The low levels of He₆H₇¹⁸⁺ as a centred octahedron with a larger concentric octahedron

Nucleus 1 (charge 1) is at the origin; nuclei 2–7 (charge 2) are 0.48 from the origin along ±x, ±y and ±z; nuclei 8–13 (charge 1) are 0.96 from the origin along ±x, ±y and ±z. They are held fixed. An electron in ℝ³, at distances r₁, …, r₁₃ from them, has H = −½Δ − 1/r₁ − 2/r₂ − … − 2/r₇ − 1/r₈ − … − 1/r₁₃ in atomic units. Which levels lie below −13.005, and in what order?

Bounds are rounded outwards (lower ones down, upper ones up). Gaps come from the printed bounds.

The point group Oh makes the sites within {2–7} and {8–13} equivalent. Its 10 symmetry sectors are named here by a function that belongs to each, about the centroid, (s) being the invariant one; (x²−y²) is 2-fold, and (x,y,z) and (xy) are 3-fold. The second level of (s) is called 2(s). One s orbital on each of the 13 sites spans 3×(s), 2×(x,y,z) and 2×(x²−y²).

The table gives the distances Rᵢⱼ and, from their unrounded values, the potential of the other charges Zⱼ and ⟨H⟩ (rounded up) in each nucleus's own 1s orbital.
site | to 1 | to 2–7 | to 8–13 | Σ Zⱼ/Rᵢⱼ | 1s energy
1 | – | 0.48 (×6) | 0.96 (×6) | 31.3 | −15.7
2 | 0.48 | 0.679 (×4), 0.96 | 0.48, 1.07 (×4), 1.44 | 22.5 | −21.1
8 | 0.96 | 0.48, 1.07 (×4), 1.44 | 1.36 (×4), 1.92 | 17.5 | −12.8

By Birman–Schwinger, the levels below −(5.1)²/2 are as many as the eigenvalues above 5.1 of Σ ZᵢPᵢₙ/n, where Zᵢ is site i's charge and Pᵢₙ projects on its shell n of Sturmians (hydrogen orbitals with exponent 5.1) in the inner product of −½Δ + 13.005. Past shell N, replacing 1/n by 0 can only lower that count, and by 1/(N+1) only raise it. The larger count is finite once 19/(N+1) < 5.1, from N = 3 on. Interval arithmetic gives these numbers of levels in each sector, and of states in all:
N | (s) | (x,y,z) | (xy) | (x²−y²) | others | states | time
2 | ≥1 | ≥0 | ≥0 | ≥0 | ≥0 | ≥1 | 10 ms
3 | 1–5 | 1–5 | 0–2 | 0–3 | 0–3 | 4–39 | 40 ms
4 | 1–2 | 1–2 | 0–1 | 0–1 | 0 | 4–13 | 40 ms
6 | 2 | 1 | 1 | 1 | 0 | 10 | 80 ms
So exactly 10 states, not counting spin, lie below −13.005.

Moving the exponent from 5.1 until a count changes encloses each level E.
level | N=4 (80 ms) | N=8 (0.2 s) | N=14 (1.9 s) | functions | last gap/(−E)
1(s) | [−27.8, −25.0] | [−27.433, −27.370] | [−27.416, −27.403] | 414 | 0.05%
2(s) | [−16.7, −12.4] | [−15.925, −15.825] | [−15.9117, −15.9068] | 414 | 0.03%
1(x,y,z) | [−21.6, −17.5] | [−20.85, −20.73] | [−20.822, −20.803] | 956 | 0.09%
1(xy) | [−14.7, −10.1] | [−14.001, −13.921] | [−13.9920, −13.9897] | 820 | 0.02%
1(x²−y²) | [−17.6, −11.6] | [−16.30, −16.04] | [−16.241, −16.212] | 670 | 0.2%
Of 9 pairs of levels in different sectors, these columns order 5, 9 and 9. N = 14 proves 1(s) < 1(x,y,z) < 1(x²−y²) < 2(s) < 1(xy).

The first excitation, to 1(x,y,z), costs between 6.58 and 6.62.

With all lengths times 2, N = 14 gives 1(s) in [−15.349, −15.328], 1(x,y,z) in [−13.022, −12.980], 1(x²−y²) in [−11.619, −11.543], 2(s) in [−10.712, −10.687] and 1(xy) in [−9.6768, −9.6721]. So these levels have the same order at both sizes.